The Hartree–Fock weight in OCl, from energy moments

OCl has a bond of 1.58 Å, with z pointing from O to Cl. Ĥ is the Coulomb Hamiltonian of 9 electrons (16 more are frozen) in 8 orbitals: 2π⁴ 7σ² 3π³ of Hartree–Fock (ROHF) in cc-pVTZ, and the 3 virtual combinations with the largest summed exchange integrals with them. Its rounded integrals define a finite-basis problem, not the continuum one. Energies are in mEh, with totals counted from E(ROHF) = −534.296 Eh. The spin-averaged Fock levels are 2π −653/−557, 7σ −645 (57% on O), 3π −448/−256, 8σ 1346 and 1δ 4435/4441. Percentages are uncertified weights of orbitals on atoms and, below, of vectors in excitations i → a of the ROHF determinant (only the largest are listed).

ψ is the lowest of 588 ²B₂ states (in C₂v), with energy E₀. Bound w = |⟨Φ|ψ⟩|², for the ROHF determinant Φ, from its Lanczos coefficients a_k (diagonal) and b_k, which encode its energy moments, and a sharp floor under the second level. Bounds are rounded outwards. Widths are taken from the printed bounds; other table entries, intermediate steps and diagnostics use unrounded values.

As exceptions, (V/D)², the share of the variance and the share of the slack come from the printed numbers.

The second ²B₂ level (97% 2π → 3π), rounded down, is β = 266. A verified Cholesky factorization of Ĥ − β plus a rank-one term proves that only ψ lies below it (this step needs the whole matrix, and is not timed below). So w is Φ's whole weight below 266. These are the heaviest excitations in ψ, each with the norm V and mean energy D of its part of ĤΦ, and the first-order weight (V/D)² (all uncertified):
excitation | coupling V | energy D | (V/D)² | weight in ψ
7σ² → 8σ² | 162 | 3209 | 0.0025 | 0.0024
2π 7σ → 3π 8σ | 93 | 2177 | 0.0018 | 0.0022
2π → 3π | 0 | – | 0 | 0.0019
2π 3π → 1δ² | 200 | 9314 | 0.00046 | 0.00049
2π² → 1δ² | 135 | 9372 | 0.00021 | 0.00022

Their V² make up 77% of the variance, b₁² = 347.96². With a₁ = 0, Cantelli's inequality gives w ≥ 266²/(266² + 347.96²) ≈ 0.368. Next, a₂ = 6868.09, so the Ritz values are 3434.045 ∓ √(3434.045² + 347.96²) = −17.58 and 6885.67. As E₀ is below the first, averaging (Ĥ − 6885.67)² in Φ gives w ≤ (347.96² + 6885.67²)/6903.25² ≈ 0.998 (Gauss). For the other side, the pivots of the Lanczos matrix minus β start from d₁ = −266, with d₂ = 6868.09 − 266 + 347.96²/266 = 7057.3. Closing the chain with a* = β + b₂²/d₂ = 266 + 2790.35²/7057.3 = 1369.3 makes β an eigenvalue, with the levels −77.4, 266 and 8048.8 (Gauss–Radau) and the lowest eigenvector (1, −0.2225, 0.4292). No spectrum with these moments has less weight below β (Chebyshev–Markov–Stieltjes), so w ≥ 1/(1 + 0.2225² + 0.4292²) ≈ 0.810.

Repeating this for 10 steps (3 ms to find a_k and b_k), the lowest levels also enclose E₀ (Lehmann, Ritz). The last column uses the uncertified w = 0.991916:
k | a_k | b_k | d_k | a* | E₀ ≥ | E₀ ≤ | w ≥ | w ≤ | width/(1 − w)
1 | 0 | 348 | −266 | −189 | −455.2 | 0 | 0.368 | 1 | 78
2 | 6868 | 2790 | 7057 | 1369 | −77.5 | −17.5 | 0.810 | 0.998 | 23
3 | 5357 | 1656 | 3988 | 954 | −31.0 | −22.2 | 0.958 | 0.995 | 4.6
4 | 8837 | 5625 | 7884 | 4279 | −25.7 | −22.6 | 0.980 | 0.995 | 1.9
5 | 11132 | 5278 | 6853 | 4331 | −24.2 | −22.8 | 0.9877 | 0.9943 | 0.82
6 | 11039 | 5533 | 6709 | 4829 | −23.59 | −22.90 | 0.9904 | 0.9941 | 0.46
7 | 9395 | 6014 | 4566 | 8187 | −23.45 | −22.98 | 0.9912 | 0.9939 | 0.33
8 | 15087 | 6110 | 6900 | 5676 | −23.35 | −23.05 | 0.9917 | 0.9937 | 0.25
9 | 8415 | 5117 | 2739 | 9828 | −23.33 | −23.13 | 0.9918 | 0.9933 | 0.19
10 | 12470 | 5664 | 2642 | 12411 | −23.321 | −23.238 | 0.99189 | 0.99261 | 0.089

At k = 3, 92% of the slack is in the lower bound, whose spectrum puts 0.037 at 266. The true second level has 0.0024, and the heaviest excited levels have 0.0024 at 266 (97% 2π → 3π), 0.0014 at 2086 (91% 2π 7σ → 3π 8σ) and 0.0025 at 3204 (95% 7σ² → 8σ²), uncertified. Lowering β to 121 or 35 would leave w ≥ 0.873 or 0.540. Knowing E₀ = −23.32 would give Eckart's w ≥ 266/289.32 ≈ 0.919, and Gordon's w ≤ 1/(1 + (23.32/347.96)²) ≈ 0.996, and then [0.976, 0.994] at k = 2, [0.9902, 0.9936] at k = 3 and [0.9912, 0.9932] at k = 4.

Varying O–Cl, with new orbitals each time:
O–Cl | b₁ | a₂ | b₂ | β | w ≥ (Cantelli) | w at k = 2 | w later | heaviest excitation
1.58 Å | 348 | 6868 | 2790 | 266 | 0.368 | [0.810, 0.998] | [0.9904, 0.9941] at k = 6 | 0.24% 7σ² → 8σ²
1.80 Å | 341 | 6433 | 3283 | 238 | 0.328 | [0.713, 0.998] | [0.9841, 0.9889] at k = 7 | 0.69% 7σ² → 8σ²
2.10 Å | 341 | 6049 | 3717 | 187 | 0.231 | [0.547, 0.997] | [0.9699, 0.9739] at k = 9 | 2.0% 7σ² → 8σ²
2.50 Å | 346 | 5758 | 3994 | 130 | 0.123 | [0.341, 0.997] | [0.9386, 0.9431] at k = 11 | 4.4% 7σ² → 8σ²

So w falls at each step from 1.58 Å to 2.50 Å.